Li₃He¹⁰⁺ as a long rectangle: a lower bound from the local energy, built term by term

An electron moves around these fixed nuclei, with positions (x, y, z) in bohr:
  1: charge 2 at (0.728, 0.364, 0)
  2: charge 3 at (0.728, −0.236, 0)
  3: charge 3 at (−0.472, 0.364, 0)
  4: charge 3 at (−0.472, −0.236, 0)
E is the ground-state energy. In atomic units, without the constant repulsion between the nuclei, H = −∇²/2 + V, where V is the sum over the nuclei of −(charge)/(distance from the nucleus). Write Δ for ∇².
A variational calculation with many Gaussians gives E ≈ −14.61 (computed). The task is to prove a lower bound without a basis set.

Terms that are alike share a coefficient, and are written as sums:
  Σ is over all the nuclei
  Σ_A is over nucleus 1
  Σ_B is over nucleus 2
  Σ_C is over nucleus 3
  Σ_D is over nucleus 4
  Σ_K is over the pair (1, 2), 0.60 apart
  Σ_L is over the pair (3, 4), 0.60 apart
  Σ_M is over the pair (1, 3), 1.2 apart
  Σ_N is over the pair (2, 4), 1.2 apart
  Σ_O is over the pair (1, 4), 1.3 apart
  Σ_P is over the pair (2, 3), 1.3 apart
Inside a sum, a is the electron's distance from the first nucleus and b from the second. So |∇a| = 1 and Δa = 2/a, and c = ∇a·∇b is the cosine of the angle between the directions to the two nuclei. Also r² = x² + y² + z².

The local energy of φ = exp(−S) is
  W = Hφ/φ = V + ΔS/2 − |∇S|²/2.
For any state ψ, integration by parts gives ⟨ψ|H − W|ψ⟩ = ∫|∇ψ − ψ∇φ/φ|²/2 ≥ 0, so E ≥ inf W (Barta's inequality). Here S must be finite inside the region. It may have cusps, but no kink across a surface, which would add a delta function to W. W is concave in the coefficients of S, so optimizing them is a convex problem with one constraint for each configuration, and only a few constraints are active. Adding a multiple of f to S changes W at the rate Δf/2 − ∇S·∇f. It can raise the best bound by at most its coefficient times the sum of these rates, weighted by the active constraints' Lagrange multipliers. Limits are for ε → 0⁺. Where W diverges, the constraint is that its leading coefficient is not negative, and the rates are those of that coefficient. The rates use the printed coefficients. Multipliers and optimized values are only computed. The multipliers add up to 1, apart from those where W diverges, and negligible ones are left out. “Proved” means that W ≥ the bound was verified for all configurations by interval arithmetic on boxes, with 1/r as a coordinate far away, and with each pole bounded through its coefficient. Proved bounds are rounded down, and the gaps and their percentages come from the bounds and E as printed.

Start with S = α Σ_A(a) + β Σ_B(a) + γ Σ_C(a) + δ Σ_D(a), a product of orbitals on all the nuclei. W's poles at the nuclei must not be negative, so α ≥ 2, β ≥ 3, γ ≥ 3 and δ ≥ 3. But far away all the ∇a are parallel, so |∇S|² tends to at least 121, and the best bound is only −121/2. S needs each cusp only near its own nucleus.

Each new term comes from a scan of simple ones, with additive constants sized from the variational calculation. Every candidate in turn is added, with all the coefficients roughly optimized, and one is picked by how close its bound comes to the computed E, with a penalty for a long formula. The other candidates shown are sampled afterwards, favouring those that gain, but leaving out any that beat it or nearly tie. Pairs of the candidates shown are tried too, though some may be skipped. A pair is kept only if it looks clearly better than those tried that include the term picked and have no tiny coefficient. The search also tries dropping a term that it added earlier. These tries are reported only when they are adopted.

Round 1. About 440 candidates are tried for a term ηf, including these:
  f = x/(0.2 + r²), Δf = 8r²x/(0.2 + r²)³ − 10x/(0.2 + r²)².
  f = Σ_M(1/(a + b)), Δf = Σ_M(−2/(a(a + b)²) − 2/(b(a + b)²) + 4(1 + c)/(a + b)³).
  f = ln(Σ(exp(−2.5a))), for which, with m for the sum, ∇m = Σ((−2.5 exp(−2.5a))∇a), Δm = Σ((6.25 − 5/a) exp(−2.5a)) and Δf = Δm/m − |∇m|²/m².
  f = Σ_K(1/(0.5 + ab)), Δf = Σ_K(−2a/(b(0.5 + ab)²) − 2b/(a(0.5 + ab)²) − 2c/(0.5 + ab)² + 2a²/(0.5 + ab)³ + 2b²/(0.5 + ab)³ + 4abc/(0.5 + ab)³).
With all the coefficients optimized again:
  f | best η | bound
  x/(0.2 + r²) | no gain (meaning under about 1% of what is left to gain)
  Σ_M(1/(a + b)) | −1.0 | −47.3
  ln(Σ(exp(−2.5a))) | −1.5 | −15.3
  Σ_K(1/(0.5 + ab)) | −1.2 | −43.7
Keep ln(Σ(exp(−2.5a))), so that S = α Σ_A(a) + β Σ_B(a) + γ Σ_C(a) + δ Σ_D(a) + η ln(Σ(exp(−2.5a))).
With η = −1.47, δ = 0.27, γ = 0.38, β = 0.45 and α = −0.2, E ≥ −15.39 is proved, which leaves a gap of 0.78 to the computed E.
At the optimum, the active constraints are:
  (1) (−0.39, 0.03, 0.27), 0.39 from nucleus 4: multiplier 0.68
  (2) (0.92, −0.15, 0), 0.21 from nucleus 2: multiplier 0.17
  (3) (−0.65, −0.19, 0), 0.18 from nucleus 4: multiplier 0.11
  (4) (−0.52, 0.56, 0), 0.20 from nucleus 3: multiplier 0.04

Round 2. About 420 candidates are tried for a term ζf, including these:
  f = ln(5 Σ_A(exp(−3a)) + Σ_B(exp(−3a)) + Σ_C(exp(−3a)) + Σ_D(exp(−3a))).
  f = ln(0.5 Σ_A(exp(−2.5a)) + Σ_B(exp(−2.5a)) + Σ_C(exp(−2.5a)) + Σ_D(exp(−2.5a))).
  f = ln(Σ_A(exp(−6a)) + 30 Σ_B(exp(−6a)) + Σ_C(exp(−6a)) + Σ_D(exp(−6a))).
  f = Σ_K(ab/(a + b)), Δf = Σ_K(2a/(b(a + b)) + 2b/(a(a + b)) + 2c/(a + b) − 2a(2 + c)/(a + b)² − 2b(2 + c)/(a + b)² + 4ab(1 + c)/(a + b)³).
  f = ln(Σ_A(exp(−1.5a)) + 1.5 Σ_B(exp(−1.5a)) + Σ_C(exp(−1.5a)) + Σ_D(exp(−1.5a))).
  f = Σ_O((a − b)³), Δf = Σ_O(−6a²/b + 30a + 6b²/a − 30b − 12ac + 12bc).
  f = Σ_O(1/(a + b)), Δf = Σ_O(−2/(a(a + b)²) − 2/(b(a + b)²) + 4(1 + c)/(a + b)³).
With all the coefficients optimized again:
  f | rates at (1), (2), (3), (4) | weighted sum | best ζ | bound
  ln(5 Σ_A(exp(−3a)) + Σ_B(exp(−3a)) + Σ_C(exp(−3a)) + Σ_D(exp(−3a))) | 1.3, −0.36, −2.3, 1.3 | 0.62 | 0.39 | −15.17
  ln(0.5 Σ_A(exp(−2.5a)) + Σ_B(exp(−2.5a)) + Σ_C(exp(−2.5a)) + Σ_D(exp(−2.5a))) | 0.39, −1.2, −2.3, 0.73 | −0.16 | −2.0 | −15.13
  ln(Σ_A(exp(−6a)) + 30 Σ_B(exp(−6a)) + Σ_C(exp(−6a)) + Σ_D(exp(−6a))) | 7.7, −7.2, −8.4, −2.2 | 3 | 0.040 | −15.29
  Σ_K(ab/(a + b)) | 0.13, −0.12, −1.4, −0.91 | −0.12 | −0.34 | −15.33
  ln(Σ_A(exp(−1.5a)) + 1.5 Σ_B(exp(−1.5a)) + Σ_C(exp(−1.5a)) + Σ_D(exp(−1.5a))) | −0.040, −0.41, −0.42, 1.4 | −0.087 | −0.41 | −15.34
  Σ_O((a − b)³) | 5.4, 4.5, −24, 3.5 | 1.9 | 0.0095 | −15.35
  Σ_O(1/(a + b)) | 0.00043, 0.96, 1.0, 1.3 | 0.33 | 0.16 | −15.32
Keep ln(0.5 Σ_A(exp(−2.5a)) + Σ_B(exp(−2.5a)) + Σ_C(exp(−2.5a)) + Σ_D(exp(−2.5a))), so that S = α Σ_A(a) + β Σ_B(a) + γ Σ_C(a) + δ Σ_D(a) + η ln(Σ(exp(−2.5a))) + ζ ln(0.5 Σ_A(exp(−2.5a)) + Σ_B(exp(−2.5a)) + Σ_C(exp(−2.5a)) + Σ_D(exp(−2.5a))).
With ζ = −2, η = 0.59, δ = 0.4, γ = 0.3, β = −0.02 and α = 0.29, E ≥ −15.15 is proved, which leaves a gap of 0.54.
At the optimum, the active constraints are:
  (1) (−0.29, 0.03, 0.27), 0.42 from nucleus 4: multiplier 0.64
  (2) (−0.63, −0.34, 0), 0.19 from nucleus 4: multiplier 0.14
  (3) (−0.63, 0.39, 0), 0.16 from nucleus 3: multiplier 0.13
  (4) (0.92, 0.18, 0), 0.27 from nucleus 1: multiplier 0.07
  (5) (0.84, −0.27, 0), 0.12 from nucleus 2: multiplier 0.02

Round 3. About 400 candidates are tried for a term κf, including these:
  f = ln(Σ_A(exp(−3a)) + Σ_B(exp(−3a)) + 30 Σ_C(exp(−3a)) + Σ_D(exp(−3a))).
  f = Σ_O(ab/(0.1 + a + b)), Δf = Σ_O(2a/(b(0.1 + a + b)) + 2b/(a(0.1 + a + b)) + 2c/(0.1 + a + b) − 2a(2 + c)/(0.1 + a + b)² − 2b(2 + c)/(0.1 + a + b)² + 4ab(1 + c)/(0.1 + a + b)³).
  f = Σ_P(ab/(a + b)), Δf = Σ_P(2a/(b(a + b)) + 2b/(a(a + b)) + 2c/(a + b) − 2a(2 + c)/(a + b)² − 2b(2 + c)/(a + b)² + 4ab(1 + c)/(a + b)³).
  f = ln(Σ_A(exp(−3a)) + 2 Σ_B(exp(−3a)) + Σ_C(exp(−3a)) + Σ_D(exp(−3a))).
  f = ln(Σ_A(exp(−3a)) + 30 Σ_B(exp(−3a)) + Σ_C(exp(−3a)) + Σ_D(exp(−3a))).
  f = Σ_P((a − b)²), Δf = Σ_P(12 − 4a/b − 4b/a − 4c).
  f = Σ_A(√(0.05 + a²)), Δf = Σ_A(3/√(0.05 + a²) − a²/((0.05 + a²)√(0.05 + a²))).
With all the coefficients optimized again:
  f | rates at (1), (2), (3), (4), (5) | weighted sum | best κ | bound
  ln(Σ_A(exp(−3a)) + Σ_B(exp(−3a)) + 30 Σ_C(exp(−3a)) + Σ_D(exp(−3a))) | −0.57, 5.2, −7.2, 1.5, −3.3 | −0.53 | −0.19 | −15.10
  Σ_O(ab/(0.1 + a + b)) | −0.19, 0.47, −0.93, 1.2, −0.89 | −0.11 | −0.15 | −15.12
  Σ_P(ab/(a + b)) | −0.22, −1.4, 1.6, −0.30, 3.3 | −0.084 | −0.15 | −15.12
  ln(Σ_A(exp(−3a)) + 2 Σ_B(exp(−3a)) + Σ_C(exp(−3a)) + Σ_D(exp(−3a))) | 1.54, −0.659, −3.94, −0.266, −10.8 | 0.15 | 1.0 | −15.01
  ln(Σ_A(exp(−3a)) + 30 Σ_B(exp(−3a)) + Σ_C(exp(−3a)) + Σ_D(exp(−3a))) | −0.211, 3.08, −0.0610, −0.202, −12.9 | 0.016 | no gain
  Σ_P((a − b)²) | 3.89, 0.656, −15.2, −2.82, −21.1 | −0.014 | no gain
  Σ_A(√(0.05 + a²)) | 1.16, −3.41, −2.81, 2.32, −0.577 | 0.051 | no gain
Keep ln(Σ_A(exp(−3a)) + 2 Σ_B(exp(−3a)) + Σ_C(exp(−3a)) + Σ_D(exp(−3a))), so that S = α Σ_A(a) + β Σ_B(a) + γ Σ_C(a) + δ Σ_D(a) + η ln(Σ(exp(−2.5a))) + ζ ln(0.5 Σ_A(exp(−2.5a)) + Σ_B(exp(−2.5a)) + Σ_C(exp(−2.5a)) + Σ_D(exp(−2.5a))) + κ ln(Σ_A(exp(−3a)) + 2 Σ_B(exp(−3a)) + Σ_C(exp(−3a)) + Σ_D(exp(−3a))).
With κ = 1, ζ = −2.2, η = −0.57, δ = 0.2, γ = 0.2, β = 0.16 and α = −0.008, E ≥ −15.02 is proved, which leaves a gap of 0.41.
At the optimum, the active constraints are:
  (1) (−0.21, 0.05, 0.26), 0.47 from nucleus 4: multiplier 0.43
  (2) (−0.65, −0.27, 0), 0.18 from nucleus 4: multiplier 0.23
  (3) (−0.62, 0.46, 0), 0.18 from nucleus 3: multiplier 0.18
  (4) (0.08, 0.02, 0), 0.61 from nucleus 4: multiplier 0.15
  (5) (0.89, −0.21, 0), 0.16 from nucleus 2: multiplier 0.01

Round 4. The term ln(Σ(exp(−2.5a))) now adds little, as the others alone can reach −15.02.
Drop it, so that S = α Σ_A(a) + β Σ_B(a) + γ Σ_C(a) + δ Σ_D(a) + ζ ln(0.5 Σ_A(exp(−2.5a)) + Σ_B(exp(−2.5a)) + Σ_C(exp(−2.5a)) + Σ_D(exp(−2.5a))) + κ ln(Σ_A(exp(−3a)) + 2 Σ_B(exp(−3a)) + Σ_C(exp(−3a)) + Σ_D(exp(−3a))).
With κ = 0.8, ζ = −2.5, δ = 0.25, γ = 0.2, β = 0.07 and α = 0.12, E ≥ −15.03 is proved, which leaves a gap of 0.42.
At the optimum, the active constraints are:
  (1) (−0.12, 0.05, 0.21), 0.50 from nucleus 4: multiplier 0.39
  (2) (−0.66, −0.29, 0), 0.20 from nucleus 4: multiplier 0.26
  (3) (−0.63, 0.43, 0), 0.17 from nucleus 3: multiplier 0.19
  (4) (−0.02, 0.05, 0.12), 0.55 from nucleus 4: multiplier 0.16

Round 5. About 420 candidates are tried for a term ηf, including these:
  f = Σ_O(ab/(a + b)), Δf = Σ_O(2a/(b(a + b)) + 2b/(a(a + b)) + 2c/(a + b) − 2a(2 + c)/(a + b)² − 2b(2 + c)/(a + b)² + 4ab(1 + c)/(a + b)³).
  f = Σ_L((a − b)²), Δf = Σ_L(12 − 4a/b − 4b/a − 4c).
  f = Σ_N(a/(0.5 + b)), Δf = Σ_N(2/(a(0.5 + b)) − 2a/(b(0.5 + b)²) − 2c/(0.5 + b)² + 2a/(0.5 + b)³).
  f = Σ_L(1/(a + b)), Δf = Σ_L(−2/(a(a + b)²) − 2/(b(a + b)²) + 4(1 + c)/(a + b)³).
  f = xy/(0.5 + r²), Δf = 8r²xy/(0.5 + r²)³ − 14xy/(0.5 + r²)².
With all the coefficients optimized again:
  f | rates at (1), (2), (3), (4) | weighted sum | best η | bound
  Σ_O(ab/(a + b)) | −0.34, 0.52, −1.2, −0.25 | −0.27 | −0.55 | −14.94
  Σ_L((a − b)²) | 1.4, −1.6, −2.7, 1.2 | −0.19 | no gain
  Σ_N(a/(0.5 + b)) | 3.7, −5.4, −0.68, 4.0 | 0.55 | 0.045 | −15.01
  Σ_L(1/(a + b)) | 2.5, 4.9, 4.8, 2.1 | 3.5 | 0.039 | −14.90
  xy/(0.5 + r²) | −0.038, −2.1, 2.4, −0.16 | −0.13 | no gain
Keep Σ_L(1/(a + b)), so that S = α Σ_A(a) + β Σ_B(a) + γ Σ_C(a) + δ Σ_D(a) + ζ ln(0.5 Σ_A(exp(−2.5a)) + Σ_B(exp(−2.5a)) + Σ_C(exp(−2.5a)) + Σ_D(exp(−2.5a))) + κ ln(Σ_A(exp(−3a)) + 2 Σ_B(exp(−3a)) + Σ_C(exp(−3a)) + Σ_D(exp(−3a))) + η Σ_L(1/(a + b)).
With η = 0.04, κ = 0.8, ζ = −2.51, δ = 0.28, γ = 0.23, β = 0.11 and α = 0.1, E ≥ −14.91 is proved, which leaves a gap of 0.30.
At the optimum, the active constraints are:
  (1) (0.01, 0.06, 0.26), 0.62 from nucleus 4: multiplier 0.37
  (2) (−0.69, −0.22, 0), 0.22 from nucleus 4: multiplier 0.19
  (3) (−0.66, 0.38, 0), 0.19 from nucleus 3: multiplier 0.13
  (4) (−0.48, 0.01, 0), 0.25 from nucleus 4: multiplier 0.12
  (5) (−0.2, 0.05, 0.31), 0.50 from nucleus 4: multiplier 0.1
  (6) (0.96, −0.22, 0), 0.23 from nucleus 2: multiplier 0.09

Round 6. About 420 candidates are tried for a term νf, including these:
  f = ln(0.5 Σ_A(exp(−4a)) + Σ_B(exp(−4a)) + Σ_C(exp(−4a)) + Σ_D(exp(−4a))).
  f = Σ_K(ln(0.2 + (a − b)²)), Δf = Σ_K(4(a − b)/(a(0.2 + (a − b)²)) − 4(a − b)/(b(0.2 + (a − b)²)) + 4(1 − c)/(0.2 + (a − b)²) + 8(a − b)²(c − 1)/(0.2 + (a − b)²)²).
  f = Σ_L((a − b)²).
  f = Σ_A(1/(0.2 + a²)), Δf = Σ_A(8a²/(0.2 + a²)³ − 6/(0.2 + a²)²).
  f = Σ_L((a − b)⁴), Δf = Σ_L(8(a − b)³/a − 8(a − b)³/b + 24(1 − c)(a − b)²).
  f = Σ_P((a − b)²/(a + b)²), Δf = Σ_P(4(a − b)/(a(a + b)²) − 4(a − b)/(b(a + b)²) + 4(1 − c)/(a + b)² − 4(a − b)²/(a(a + b)³) − 4(a − b)²/(b(a + b)³) + 12(1 + c)(a − b)²/(a + b)⁴).
  f = 1/Σ(1/(1 + a)), for which, with m for the sum, ∇m = Σ((−1/(1 + a)²)∇a), Δm = Σ(2/(1 + a)³ − 2/(a(1 + a)²)) and Δf = 2|∇m|²/m³ − Δm/m².
With all the coefficients optimized again:
  f | rates at (1), (2), (3), (4), (5), (6) | weighted sum | best ν | bound
  ln(0.5 Σ_A(exp(−4a)) + Σ_B(exp(−4a)) + Σ_C(exp(−4a)) + Σ_D(exp(−4a))) | 5.0, −1.2, −3.6, −6.0, 4.6, 0.39 | 0.93 | 0.11 | −14.845
  Σ_K(ln(0.2 + (a − b)²)) | 2.7, 0.46, 0.22, 1.2, 1.7, −1.1 | 1.3 | 0.036 | −14.867
  Σ_L((a − b)²) | 0.92, 0.12, −1.0, 3.9, 1.4, 0.16 | 0.86 | 0.049 | −14.879
  Σ_A(1/(0.2 + a²)) | −2.0, 1.9, 2.4, 0.47, −0.43, 6.4 | 0.52 | 0.020 | −14.897
  Σ_L((a − b)⁴) | 0.000082, 0.98, 0.61, 0.28, 0.0023, 0.012 | 0.30 | 0.027 | −14.897
  Σ_P((a − b)²/(a + b)²) | 2.1, 0.26, −0.77, −2.0, 2.0, 0.94 | 0.77 | 0.039 | −14.887
  1/Σ(1/(1 + a)) | 0.048, −0.17, −0.10, 0.54, −0.034, −0.28 | 0.0087 | 1.6 | −14.893
Keep ln(0.5 Σ_A(exp(−4a)) + Σ_B(exp(−4a)) + Σ_C(exp(−4a)) + Σ_D(exp(−4a))), so that S = α Σ_A(a) + β Σ_B(a) + γ Σ_C(a) + δ Σ_D(a) + ζ ln(0.5 Σ_A(exp(−2.5a)) + Σ_B(exp(−2.5a)) + Σ_C(exp(−2.5a)) + Σ_D(exp(−2.5a))) + κ ln(Σ_A(exp(−3a)) + 2 Σ_B(exp(−3a)) + Σ_C(exp(−3a)) + Σ_D(exp(−3a))) + η Σ_L(1/(a + b)) + ν ln(0.5 Σ_A(exp(−4a)) + Σ_B(exp(−4a)) + Σ_C(exp(−4a)) + Σ_D(exp(−4a))).
With ν = 0.1, η = 0.044, κ = 0.9, ζ = −2.84, δ = 0.24, γ = 0.2, β = 0.09 and α = 0.06, E ≥ −14.86 is proved, which leaves a gap of 0.25.

In all, S = 0.06 Σ_A(a) + 0.09 Σ_B(a) + 0.2 Σ_C(a) + 0.24 Σ_D(a) − 2.84 ln(0.5 Σ_A(exp(−2.5a)) + Σ_B(exp(−2.5a)) + Σ_C(exp(−2.5a)) + Σ_D(exp(−2.5a))) + 0.9 ln(Σ_A(exp(−3a)) + 2 Σ_B(exp(−3a)) + Σ_C(exp(−3a)) + Σ_D(exp(−3a))) + 0.044 Σ_L(1/(a + b)) + 0.1 ln(0.5 Σ_A(exp(−4a)) + Σ_B(exp(−4a)) + Σ_C(exp(−4a)) + Σ_D(exp(−4a)))
gives E ≥ −14.86. The gap is 1.7% of the binding energy, −E.